Handy–Bessis bounds for the well x⁶ + x³ + 6x

A particle on the whole line has H = ½p² + V, with V = x⁶ + x³ + 6x and ħ = m = 1. Bound the lowest level, E₀.

Bounds, including derived ones, are rounded outwards (lower ones down, upper ones up). Widths come from the printed numbers.

The lowest state has no node, so μₜ = ∫xᵗψ dx are the moments of a positive measure. For a test function h, (H − E)h = R with
  R = −0.5h″ + (x⁶ + x³ + 6x − E)h.
At E = E₀, ∫Rψ dx = 0. Taking h = xᵗ gives
  μₜ₊₆ + μₜ₊₃ + 6μₜ₊₁ − Eμₜ − 0.5t(t − 1)μₜ₋₂ = 0
With μ₀ = 1, in terms of E, μ₁, μ₂, μ₃, μ₄ and μ₅,
  μ₆ = E − 6μ₁ − μ₃
  μ₇ = Eμ₁ − 6μ₂ − μ₄
  μ₈ = 1 + Eμ₂ − 6μ₃ − μ₅
  μ₉ = −E + 9μ₁ + μ₃ + Eμ₃ − 6μ₄

Their Hankel matrix must be positive. For instance,
  μ₄μ₆ − μ₅² = Eμ₄ − 6μ₁μ₄ − μ₃μ₄ − μ₅² ≥ 0
  μ₆μ₈ − μ₇² = E − 6μ₁ + E²μ₂ − μ₃ − 6Eμ₃ − Eμ₅ − E²μ₁² + 6Eμ₁μ₂ + 36μ₁μ₃ + 2Eμ₁μ₄ + 6μ₁μ₅ − 36μ₂² − Eμ₂μ₃ − 12μ₂μ₄ + 6μ₃² + μ₃μ₅ − μ₄² ≥ 0
Where that fails, some h has R > 0, which the integral above forbids at E₀. At E = −5,
  h = x⁴ + 4x³ + 4x² + 0.4x + 1
  h″ = 12x² + 24x + 8
  R = x¹⁰ + 4x⁹ + 4x⁸ + 1.4x⁷ + 5x⁶ + 10x⁵ + 29.4x⁴ + 45x³ + 16.4x² − 4x + 1
R is positive, with minimum 0.15 at x ≈ −1.10. As h > 0 too, the local energy E + R/h exceeds E, and E₀ > −5 (Barta).
At E = −2.8,
  h = x⁸ + 3x⁷ − x⁶ − 6x⁵ + 4x⁴ + 5x³ − 3x² + 4.4x − 0.5
  h″ = 56x⁶ + 126x⁵ − 30x⁴ − 120x³ + 48x² + 30x − 6
  R = x¹⁴ + 3x¹³ − x¹² − 5x¹¹ + 7x¹⁰ + 10x⁹ + 11.8x⁸ + 10.8x⁷ − 62.3x⁶ − 58.8x⁵ + 60.6x⁴ + 55.5x³ − 6x² − 5.68x + 1.6
R is positive, with minimum 0.21 at x ≈ −0.629. Here h changes sign at x ≈ −1.71 and 0.122. Kept only where h < 0, so that hR < 0, the test function is a trial state of energy below E, so E₀ < −2.8.
The table has the best bounds found as more moments are used, each with an exactly checked h. Diagonalization guides the search for E. The interval's width is relative to the first excitation energy, E₁ − E₀ ≈ 4.40.

moments up to | matrix size | E₀ | width | seconds
x⁶ | 4 | ≥ −6.2 | — | 0.02
x⁸ | 5 | ≥ −6.2 | — | 0.03
x¹⁰ | 6 | ≥ −4.7 | — | 0.03
x¹² | 7 | [−4.1, −0.8] | 0.75 | 0.04
x¹⁴ | 8 | [−4.1, −2.99] | 0.25 | 0.04
x¹⁶ | 9 | [−3.56, −3.01] | 0.13 | 0.04
x²⁰ | 11 | [−3.44, −3.339] | 0.023 | 0.05
x²⁴ | 13 | [−3.373, −3.355] | 0.0041 | 0.1
x²⁸ | 15 | [−3.3672, −3.3644] | 6.4×10⁻⁴ | 0.2
x³² | 17 | [−3.36639, −3.36597] | 9.5×10⁻⁵ | 0.2
x⁴⁰ | 21 | [−3.3660825, −3.366073] | 2.2×10⁻⁶ | 0.4

Any positive factor may multiply both the measure and the test function, which changes the recursion. With moments up to x²⁰, and factors scaled to the diagonalized state's size:

factor | E₀ | width
exp(−0.1x²) | [−3.43, −3.341] | 0.020
exp(−0.3x²) | [−3.403, −3.335] | 0.015
exp(−0.7x²) | [−3.378, −3.331] | 0.011
exp(−0.04x⁴) | [−3.401, −3.351] | 0.011
exp(−0.1x⁴) | [−3.376, −3.358] | 0.0041
exp(−0.3x⁴) | [−3.36615, −3.36594] | 4.8×10⁻⁵

With the factor exp(−0.3x⁴),
  R = −0.5h″ + 1.2x³h′ + (0.28x⁶ + x³ + 1.8x² + 6x − E)h
  0.28μₜ₊₆ + μₜ₊₃ + 0.6(2t + 3)μₜ₊₂ + 6μₜ₊₁ − Eμₜ − 0.5t(t − 1)μₜ₋₂ = 0
At E = −3.39,
  h = x⁶ + 3.3x⁵ − x⁴ − 3x³ + 10x² − 7.9x + 3.08
  h′ = 6x⁵ + 16.5x⁴ − 4x³ − 9x² + 20x − 7.9
  h″ = 30x⁴ + 66x³ − 12x² − 18x + 20
  R = 0.28x¹² + 0.924x¹¹ − 0.28x¹⁰ + 0.16x⁹ + 15.1x⁸ + 28.528x⁷ + 14.4524x⁶ − 1.013x⁵ − 2.29x⁴ − 3.79x³ − 1.956x² + 0.699x + 0.4412
R is positive, with minimum 0.025 at x ≈ −0.522. Also h > 0, so E₀ > −3.39.
At E = −3.3,
  h = x⁴ + x³ − 1.8x² + 1.8x − 0.44
  h′ = 4x³ + 3x² − 3.6x + 1.8
  h″ = 12x² + 6x − 3.6
  R = 0.28x¹⁰ + 0.28x⁹ − 0.504x⁸ + 1.504x⁷ + 7.4768x⁶ + 9.6x⁵ + 3.54x⁴ − 2.54x³ − 1.932x² + 0.3x + 0.348
R is positive, with minimum 0.022 at x ≈ −0.701. Here h changes sign at x ≈ −2.22 and 0.325, so E₀ < −3.3.

moments up to | E₀ with this factor | width | seconds
x⁶ | ≥ −5.7 | — | 0.02
x⁸ | [−3.84, 4.9] | 2.0 | 0.04
x¹⁰ | [−3.71, −3.326] | 0.087 | 0.04
x¹² | [−3.383, −3.327] | 0.013 | 0.04
x¹⁴ | [−3.3701, −3.3619] | 0.0019 | 0.05
x¹⁶ | [−3.3675, −3.3637] | 8.6×10⁻⁴ | 0.07
x²⁰ | [−3.36615, −3.36594] | 4.8×10⁻⁵ | 0.09
x²⁴ | [−3.366085, −3.366069] | 3.6×10⁻⁶ | 0.1
x²⁸ | [−3.36607923, −3.3660780] | 2.8×10⁻⁷ | 0.2

Let E* be the lowest level for V = x⁶ + x³ + 3x. With test functions exp(−0.3x⁴) h,
  R = −0.5h″ + 1.2x³h′ + (0.28x⁶ + x³ + 1.8x² + 3x − E)h
  0.28μₜ₊₆ + μₜ₊₃ + 0.6(2t + 3)μₜ₊₂ + 3μₜ₊₁ − Eμₜ − 0.5t(t − 1)μₜ₋₂ = 0
  μ₆ = (25E − 75μ₁ − 45μ₂ − 25μ₃)/7
  μ₇ = (25Eμ₁ − 75μ₂ − 75μ₃ − 25μ₄)/7
  μ₈ = (25 + 25Eμ₂ − 75μ₃ − 105μ₄ − 25μ₅)/7
At E = −1.2,
  h = x⁴ + 10x³ + 20x² − 40x + 27
  h′ = 4x³ + 30x² + 40x − 40
  h″ = 12x² + 60x + 40
  R = 0.28x¹⁰ + 2.8x⁹ + 5.6x⁸ − 10.2x⁷ + 24.16x⁶ + 77x⁵ + 75.2x⁴ − 21x³ − 53.4x² + 3x + 12.4
R is positive, with minimum 0.35 at x ≈ −0.706. Also h > 0, so E* > −1.2.
At E = −0.73,
  h = x⁴ − 2x³ − 3x² + 10x − 4
  h′ = 4x³ − 6x² − 6x + 10
  h″ = 12x² − 12x − 6
  R = 0.28x¹⁰ − 0.56x⁹ − 0.84x⁸ + 3.8x⁷ + 3.48x⁶ − 10.8x⁵ − 7.87x⁴ + 15.54x³ + 14.61x² + 1.3x + 0.08
R is positive, with minimum 0.050 at x ≈ −0.0483. Here h changes sign at x ≈ −2.11 and 0.490, so E* < −0.73.
Moments up to x²⁸ put E* in [−0.8847837, −0.8847798], and E* − E₀ in [2.48129430, 2.48129943].